Proving Temple's hypothesis for ¹Σ⁺, ³Σ⁺ and ³Π in Li₂H₂⁶⁺ (line, R = 0.8 bohr)

Two electrons move in the continuum around fixed nuclei: Li(1), Li(2), H(1) and H(2) lie on a line in that order, with spacing R, where R = 0.8. In atomic units Ĥ = h₁ + h₂ + 1/r₁₂, with h = −∇²/2 − 3/r_Li(1) − 3/r_Li(2) − 1/r_H(1) − 1/r_H(2). Energies omit the nuclear repulsion, 1/0.8 + 3/0.8 + 9/0.8 + 2·3/1.6 + 3/2.4 = 21.25. The point group is C∞v, of whose rotations about the z axis only multiples of 45° are used to sort the states. In each of the sectors ¹Σ⁺ (totally symmetric), ³Σ⁺ and ³Π (transforming like x), the levels are E₀ ≤ E₁ ≤ …, with each multiplet counted once. How much repulsion must a bound on E₁ keep for Temple's inequality to bound E₀?

Bounds are rounded outwards (lower ones and ρ down, upper ones up). Gaps and widths come from the printed numbers, and the gaps are rounded up.

For a normalized ψ of K symmetrized correlated Gaussians, λ = ⟨Ĥ⟩ is an upper bound and r = (Ĥ − λ)ψ is the residual. If λ < ρ ≤ E₁, then (Ĥ − E₀)(Ĥ − ρ) ≥ 0, which gives Temple's E₀ ≥ λ − ‖r‖²/(ρ − λ). Even with half its kinetic energy, h is certified to stay above −15.8. So with T the electrons' kinetic energy and any s > 0, Ĥ + c ≥ (T + s)/2 for c = 31.6 + s/2. Dividing the product by Ĥ + c discounts the residual's short wavelengths, and gives the weighted bound E₀ ≥ λ − μ(ρ + c)/(ρ − λ) for a certified μ ≥ 2⟨r|(T + s)⁻¹|r⟩. Both norms are rounded up far enough to cover the rounding of λ.

The states of h below −2.5 are counted by the eigenvalues above 1 of its Birman–Schwinger kernel. Expanding that in 1540 Sturmians, with a bound on the rest, shows that eigenvalue number 15 is at most 0.964, so there are only 14: 6×σ + 3×π + δ. Gaussian orbitals |i⟩ approximate those, and 5×σ + 3×π + δ more, marked °, allow for correlation. Bounds on their residuals prove h ≥ Σ eᵢ|i⟩⟨i| − 2.5(1 − P), where P projects on all 27. These are the main ones used below, with their radius about the centre of charge, their mean inverse distance from each kind of centre (which shows where they sit) and their e:

orbital | √⟨r²⟩ | ⟨1/r_Li(1)⟩ | ⟨1/r_Li(2)⟩ | ⟨1/r_H(1)⟩ | ⟨1/r_H(2)⟩ | e
1σ | 0.632 | 2.01 | 2.62 | 1.00 | 0.55 | −10.584
2σ | 0.862 | 2.38 | 1.87 | 1.07 | 0.56 | −7.766
3σ | 1.29 | 0.77 | 1.22 | 1.59 | 1.22 | −5.081
1π | 1.10 | 1.03 | 1.17 | 0.81 | 0.53 | −4.954
4σ | 1.6 | 0.93 | 0.81 | 0.70 | 0.60 | −3.831
2π | 1.6 | 0.77 | 0.76 | 0.79 | 0.62 | −3.320
5σ | 1.9 | 0.82 | 0.79 | 0.72 | 0.55 | −3.239
6σ | 2.1 | 0.65 | 0.77 | 0.78 | 0.91 | −2.777
3π | 2.3 | 0.57 | 0.65 | 0.51 | 0.42 | −2.613
4π° | 1.2 | 1.50 | 0.97 | 0.80 | 0.59 | −1.601
5π° | 1.5 | 0.84 | 1.05 | 1.10 | 0.64 | −1.389
9σ° | 1.7 | 1.23 | 1.16 | 1.13 | 0.63 | −1.217
10σ° | 1.5 | 1.48 | 2.53 | 1.01 | 0.73 | −0.539

Without repulsion a configuration has its bare energy, the sum of its e. A state with an electron outside P is only known to lie above −10.584 − 2.5 = −13.084, a ceiling on every bound from these orbitals. Bazley's projection restores part of the repulsion: by Cauchy–Schwarz, 1/r₁₂ is at least the operator that is (Q r₁₂ Q)⁻¹ on a set Q of configurations and 0 elsewhere, so that replacement lowers every level. A bound is set either by an eigenvalue of the matrix inside Q or by something left outside. Q starts from the lowest two configurations. Each later step adds the lowest one outside if that holds the bound down, and otherwise the one that gains most at that step. The first few give a certificate: with their bare energies D on a diagonal and a rounded matrix M ≥ Q r₁₂ Q, completing squares in D + M⁻¹ − x leaves as many negative ones as there are eigenvalues below x. That is done with the exact M⁻¹ and shown rounded, without terms under 0.0005, and rounding M and x can leave it a little below the table's row for the same configurations. The conclusions use each table's last row, and not these short certificates. Each table also shows how far below λ the two bounds on E₀ fall with that ρ, rounded up.

¹Σ⁺ has 11·12/2 (σ⊗σ) + 6·7/2 (π⊗π) + 2·3/2 (δ⊗δ) = 90 configurations. With K = 256 (51 s), λ = −19.4591264, ‖r‖² = 0.610, s = 5, c = 34.1 and μ = 9.06×10⁻⁶.

added to Q | its bare energy | ρ set by | ρ | ρ − λ | Temple gap | weighted gap
nothing |  | 1σ 2σ | −18.350 | 1.1091264 | 0.550 | 0.0001287
(1σ)² | −10.584 − 10.584 = −21.168 | 1σ 2σ | −18.350 | 1.1091264 | 0.550 | 0.0001287
1σ 2σ | −10.584 − 7.766 = −18.350 | Q's matrix | −16.910 | 2.5491264 | 0.240 | 0.0000611
1σ 5σ | −10.584 − 3.239 = −13.823 | Q's matrix | −16.889 | 2.5701264 | 0.238 | 0.0000607
1σ 9σ° | −10.584 − 1.217 = −11.801 | Q's matrix | −16.871 | 2.5881264 | 0.236 | 0.0000604
1σ 10σ° | −10.584 − 0.539 = −11.123 | Q's matrix | −16.849 | 2.6101264 | 0.234 | 0.0000599
1σ 3σ | −10.584 − 5.081 = −15.665 | Q's matrix | −16.832 | 2.6271264 | 0.233 | 0.0000596
all 90 |  | Q's matrix | −16.672 | 2.7871264 | 0.219 | 0.0000567

Dropping the repulsion already gives ρ > λ. For the first three, with x = −16.892:

rows of M | rows of M⁻¹, to four decimals | diagonal of D + M⁻¹ − x
0.730  −0.026  0.044 | 1.3733  0.0447  −0.0311 | −2.9027
−0.026  0.697  −0.147 | 0.0447  1.4623  0.1229 | 0.0043
0.044  −0.147  1.733 | −0.0311  0.1229  0.5882 | 3.6572

The quadratic form is about 3.657(v₃ − 0.008v₁ + 0.034v₂)² − 2.903(v₁ − 0.016v₂)² + 0.0009v₂². Outside Q nothing is below 1σ 3σ at −15.665, so E₁ ≥ −16.892, against the table's −16.889.

³Σ⁺ has 11·10/2 (σ⊗σ) + 6·5/2 (π⊗π) + 2·1/2 (δ⊗δ) = 71 configurations. With K = 256 (56 s), λ = −17.2879223, ‖r‖² = 0.647, s = 5, c = 34.1 and μ = 1.15×10⁻⁵.

added to Q | its bare energy | ρ set by | ρ | ρ − λ | Temple gap | weighted gap
nothing |  | 1σ 3σ | −15.665 | 1.6229223 | 0.399 | 0.0001307
1σ 2σ | −10.584 − 7.766 = −18.350 | 1σ 3σ | −15.665 | 1.6229223 | 0.399 | 0.0001307
1σ 3σ | −10.584 − 5.081 = −15.665 | Q's matrix | −14.975 | 2.3129223 | 0.280 | 0.0000951
1σ 6σ | −10.584 − 2.777 = −13.361 | Q's matrix | −14.953 | 2.3349223 | 0.278 | 0.0000944
1σ 10σ° | −10.584 − 0.539 = −11.123 | Q's matrix | −14.938 | 2.3499223 | 0.276 | 0.0000938
2σ 3σ | −7.766 − 5.081 = −12.847 | Q's matrix | −14.928 | 2.3599223 | 0.275 | 0.0000935
1σ 5σ | −10.584 − 3.239 = −13.823 | Q's matrix | −14.924 | 2.3639223 | 0.274 | 0.0000933
all 71 |  | Q's matrix | −14.896 | 2.3919223 | 0.271 | 0.0000924

Dropping the repulsion already gives ρ > λ. For the first three, with x = −14.954:

rows of M | rows of M⁻¹, to four decimals | diagonal of D + M⁻¹ − x
1.063  −0.111  −0.066 | 0.9519  0.0819  0.0422 | −2.4441
−0.111  1.465  −0.339 | 0.0819  0.7156  0.1156 | 0.0046
−0.066  −0.339  2.145 | 0.0422  0.1156  0.4858 | 2.0788

The quadratic form is about −2.444(v₁ − 0.034v₂ − 0.017v₃)² + 2.080(v₃ + 0.056v₂)² + 0.0007v₂². Outside Q nothing is below 1σ 4σ at −14.415, so E₁ ≥ −14.954, against the table's −14.953.

³Π has 11·6 (σ⊗π) + 6·2 (π⊗δ) = 78 configurations. With K = 256 (79 s), λ = −14.586939, ‖r‖² = 0.474, s = 10, c = 36.6 and μ = 5.43×10⁻⁵. This ψ also reaches ³Φ, which Bazley's bound puts above −13.084.

added to Q | its bare energy | ρ set by | ρ | ρ − λ | Temple gap | weighted gap
nothing |  | 1σ 2π | −13.904 | 0.682939 | 0.695 | 0.001805
1σ 1π | −10.584 − 4.954 = −15.538 | 1σ 2π | −13.904 | 0.682939 | 0.695 | 0.001805
1σ 2π | −10.584 − 3.320 = −13.904 | Q's matrix | −13.280 | 1.306939 | 0.363 | 0.000969
1σ 5π° | −10.584 − 1.389 = −11.973 | Q's matrix | −13.253 | 1.333939 | 0.356 | 0.000951
1σ 4π° | −10.584 − 1.601 = −12.185 | Q's matrix | −13.243 | 1.343939 | 0.353 | 0.000944
2σ 4π° | −7.766 − 1.601 = −9.367 | Q's matrix | −13.237 | 1.349939 | 0.352 | 0.000940
2σ 1π | −7.766 − 4.954 = −12.720 | Q's matrix | −13.236 | 1.350939 | 0.351 | 0.000940
all 78 |  | Q's matrix | −13.222 | 1.364939 | 0.348 | 0.000931

Dropping the repulsion already gives ρ > λ. For the first three, with x = −13.254:

rows of M | rows of M⁻¹, to four decimals | diagonal of D + M⁻¹ − x
1.192  −0.076  −0.025 | 0.8424  0.0460  0.0261 | −1.4416
−0.076  1.609  −0.382 | 0.0460  0.6646  0.1726 | 0.0146
−0.025  −0.382  1.478 | 0.0261  0.1726  0.7216 | 2.0026

The quadratic form is about 2.003(v₃ + 0.013v₁ + 0.086v₂)² − 1.442(v₁ − 0.030v₂)² + 0.0011v₂². Outside Q nothing is below 1σ 3π at −13.197, so E₁ ≥ −13.254, against the table's −13.253.

Below, E₀ is enclosed by λ and the smallest gap. Separate Ritz calculations bound E₁ from above. The width of E₀'s enclosure is given relative to the ionization energy (the ion's ground energy, from a separate trial function, less this level's upper bound: −10.581 + 19.459 = 8.878 for ¹Σ⁺, −10.581 + 17.287 = 6.706 for ³Σ⁺, −10.581 + 14.586 = 4.005 for ³Π).

sector | leading configurations of E₀ → E₁ (uncertified) | E₀ | width | E₁ | E₁ − E₀
¹Σ⁺ | (1σ)² (98%) → 1σ 2σ (96%) | [−19.4591831, −19.4591264] | 0.00064% | [−16.672, −16.527] | [2.787, 2.933]
³Σ⁺ | 1σ 2σ (over 99%) → 1σ 3σ (98%) | [−17.2880147, −17.2879223] | 0.0014% | [−14.896, −14.880] | [2.391, 2.409]
³Π | 1σ 1π (98%) → 1σ 2π (98%) | [−14.587870, −14.586939] | 0.023% | [−13.222, −13.189] | [1.364, 1.399]

The second Ritz value of ψ's Gaussians, −14.870 in ³Σ⁺ and −13.187 in ³Π, is above E₁ and would be a false ρ. The lowest triplet is ³Σ⁺, as the same methods give ³Π ≥ −14.587870 and at least −13.084 in every other sector.